Building the Kantorovich potential of six atoms on 13 sites of a simple cubic lattice

A finite lattice model has six atoms, at most one per site. The sites are A (1,0,0), B (2,0,0), C (1,1,0), D (0,1,1), E (1,1,1), F (2,1,1), G (0,2,1), H (1,0,2), J (0,1,2), K (1,1,2), L (2,1,2), M (1,2,2), P (1,0,3). The soft-core pair energy 200/(1 + r⁶/8) is rounded to w = 178, 100, 46, 22, 12, 7, 3, 2, 2 at squared distances r² = 1, 2, 3, 4, 5, 6, 8, 9, 10. The mean occupations are ρ = A 0.15, B 0.15, C 0.2, D 0.35, E 0.35, F 0.35, G 0.5, H 0.45, J 0.65, K 0.6, L 0.6, M 0.9, P 0.75. A plan is a mixture of configurations (lists of occupied sites) with these means, and V is the least mean repulsion of any plan. No quantum state with these occupations has less.

The pair energies are
    B   C   D   E   F   G   H   J   K   L   M   P
A 178 178  46 100  46   7  22   7  12   7   3   2
B     100   7  46 100   2  12   2   7  12   2   2
C         100 178 100  46  12  12  22  12  12   2
D             178  22 178  46 178 100  12  46   7
E                 178 100 100 100 178 100 100  12
F                      12  46  12 100 178  46   7
G                           7 100  46   7 100   2
H                             100 178 100  22 178
J                                 178  22 100  46
K                                     178 178 100
L                                         100  46
M                                              12

Given any potential u on the sites, call a configuration's repulsion minus its sum of u its net energy. If c is the lowest of the 1716 net energies, averaging gives V ≥ c + Σ u_i ρ_i. Start from the Hartree potential Σ_{j≠i} w_ij ρ_j, rounded: u = A 163, B 123, C 243, D 437, E 608, F 360, G 304, H 463, J 445, K 700, L 401, M 371, P 220. The lowest is ADFHKM, with c = 913 − 163 − 437 − 360 − 463 − 700 − 371 = −1581, so V ≥ −1581 + 2392.35 = 811.35.

If every lowest configuration has at most k atoms in a set S, but ρ(S) > k, raising u on S by δ gains δ(ρ(S) − k), until a fuller configuration ties. Each step scans many sets for an S with a large gain. It lists the configurations that are lowest, then one that ties with them soonest and its present net energy.
1. S = JMP has ρ = 2.3 but gets 1 from ADFHKM. ADFKMP has 2 there, at 727 − 163 − 437 − 360 − 700 − 371 − 220 = −1524, so δ = 57. Now u = (163, 123, 243, 437, 608, 360, 304, 463, 502, 700, 401, 428, 277), c = −1638, V ≥ 885.45.
2. S = GHKLMP has ρ = 3.8 but gets 3 from ADFHKM, ADFKMP. CGJKLP has 4 there, at 819 − 243 − 304 − 502 − 700 − 401 − 277 = −1608, so δ = 30. Now u = (163, 123, 243, 437, 608, 360, 334, 493, 502, 730, 431, 458, 307), c = −1728, V ≥ 909.45.
3. S = DEGHJKMP has ρ = 4.55 but gets 4 from ADFHKM, ADFKMP, CGJKLP. DFHKMP has 5 there, at 1088 − 437 − 360 − 493 − 730 − 458 − 307 = −1697, so δ = 31. Now u = (163, 123, 243, 468, 639, 360, 365, 524, 533, 761, 431, 489, 338), c = −1852, V ≥ 926.5.
4. S = KLM has ρ = 2.1 but gets 2 from ADFHKM, ADFKMP, CGJKLP, DFHKMP, EGJKLP. CDKLMP has 3 there, at 927 − 243 − 468 − 761 − 431 − 489 − 338 = −1803, so δ = 49. Now u = (163, 123, 243, 468, 639, 360, 365, 524, 533, 810, 480, 538, 338), c = −1950, V ≥ 931.4.
5. S = JKM has ρ = 2.15 but gets 2 from ADFHKM, ADFKMP, CDKLMP, CGJKLP, DFHKMP, EGJKLP. CJKLMP has 3 there, at 1020 − 243 − 533 − 810 − 480 − 538 − 338 = −1922, so δ = 28. Now u = (163, 123, 243, 468, 639, 360, 365, 524, 561, 838, 480, 566, 338), c = −2006, V ≥ 935.6.
6. S = GHJM has ρ = 2.5 but gets at most 2 from ADFHKM, ADFKMP, CDKLMP, CGJKLP, CJKLMP, DFHKMP, EGJKLP. EGJLMP has 3 there, at 947 − 639 − 365 − 561 − 480 − 566 − 338 = −2002, so δ = 4. Now u = (163, 123, 243, 468, 639, 360, 369, 528, 565, 838, 480, 570, 338), c = −2014, V ≥ 937.6.
7. S = ABCDGHJMP has ρ = 4.1 but gets at most 4 from ADFHKM, CGJKLP, CJKLMP, DFHKMP, EGJKLP, EGJLMP. CGHJLM has 5 there, at 752 − 243 − 369 − 528 − 565 − 480 − 570 = −2003, so δ = 11. Now u = (174, 134, 254, 479, 639, 360, 380, 539, 576, 838, 480, 581, 349), c = −2058, V ≥ 938.7.
8. S = ABFGHJKLMP has ρ = 5.1 but gets 5 from ADFHKM, CGHJLM, CGJKLP, CJKLMP, DFHKMP, EGJLMP. FGHJKM has 6 there, at 1225 − 360 − 380 − 539 − 576 − 838 − 581 = −2049, so δ = 9. Now u = (183, 143, 254, 479, 639, 369, 389, 548, 585, 847, 489, 590, 358), c = −2103, V ≥ 939.6.
9. S = ABDGHJKLMP has ρ = 5.1 but gets 5 from ADFHKM, CGHJLM, CGJKLP, CJKLMP, DFHKMP, EGJLMP, FGHJKM. ADKLMP has 6 there, at 849 − 183 − 479 − 847 − 489 − 590 − 358 = −2097, so δ = 6. Now u = (189, 149, 254, 485, 639, 369, 395, 554, 591, 853, 495, 596, 364), c = −2133, V ≥ 940.2.
10. S = ABHJP has ρ = 2.15 but gets 2 from ADFHKM, ADKLMP, BDKLMP, CGHJLM, CGJKLP, CJKLMP, DFHKMP, EGJLMP, FGHJKM. BEJLMP has 3 there, at 702 − 149 − 639 − 591 − 495 − 596 − 364 = −2132, so δ = 1. Now u = (190, 150, 254, 485, 639, 369, 395, 555, 592, 853, 495, 596, 365), c = −2135, V ≥ 940.35.
11. S = ABCDEGHJKMP has ρ = 5.05 but gets 5 from ADFHKM, ADKLMP, BDKLMP, BEJLMP, CGHJLM, CGJKLP, CJKLMP, DFHKMP, EGJLMP, FGHJKM. BEJKMP has 6 there, at 1063 − 150 − 639 − 592 − 853 − 596 − 365 = −2132, so δ = 3. Now u = (193, 153, 257, 488, 642, 369, 398, 558, 595, 856, 495, 599, 368), c = −2150, V ≥ 940.5.

The lowest configurations can now be mixed into ρ, and such a plan attains the bound:
probability | configuration | repulsion | sum of u
0.2 | DFHKMP | 1088 | 3238
0.2 | EGJLMP | 947 | 3097
0.15 | BEJLMP | 702 | 2852
0.1 | ADKLMP | 849 | 2999
0.1 | CGJKLP | 819 | 2969
0.1 | FGHJKM | 1225 | 3375
0.05 | ADFHKM | 913 | 3063
0.05 | CGHJKM | 1113 | 3263
0.05 | CGHJLM | 752 | 2902
Hence V = 0.2·1088 + 0.2·947 + 0.15·702 + 0.1·849 + 0.1·819 + 0.1·1225 + 0.05·913 + 0.05·1113 + 0.05·752 = 940.5, which is 255.39 below the mean field, Σ_{i<j} w_ij ρ_i ρ_j = 1195.89. Relative to that 255.39, the gap was 51% initially, 5.5% after step 3, 1.1% after step 6, 0.12% after step 9 and 0.059% after step 10.

An error in the potential leaves the bound valid, at this price:
change | a lowest configuration | change in c | change in Σ u_i ρ_i | loss
u_M + 5 | ADFHKM | −5 | 4.5 | 0.5
u_M − 5 | CGJKLP | 0 | −4.5 | 4.5
u_K + 5 | ADFHKM | −5 | 3 | 2
u_K − 5 | BEJLMP | 0 | −3 | 3
u_H + 5 | ADFHKM | −5 | 2.25 | 2.75
u_H − 5 | ADKLMP | 0 | −2.25 | 2.25
u_F + 5 | ADFHKM | −5 | 1.75 | 3.25
u_F − 5 | ADKLMP | 0 | −1.75 | 1.75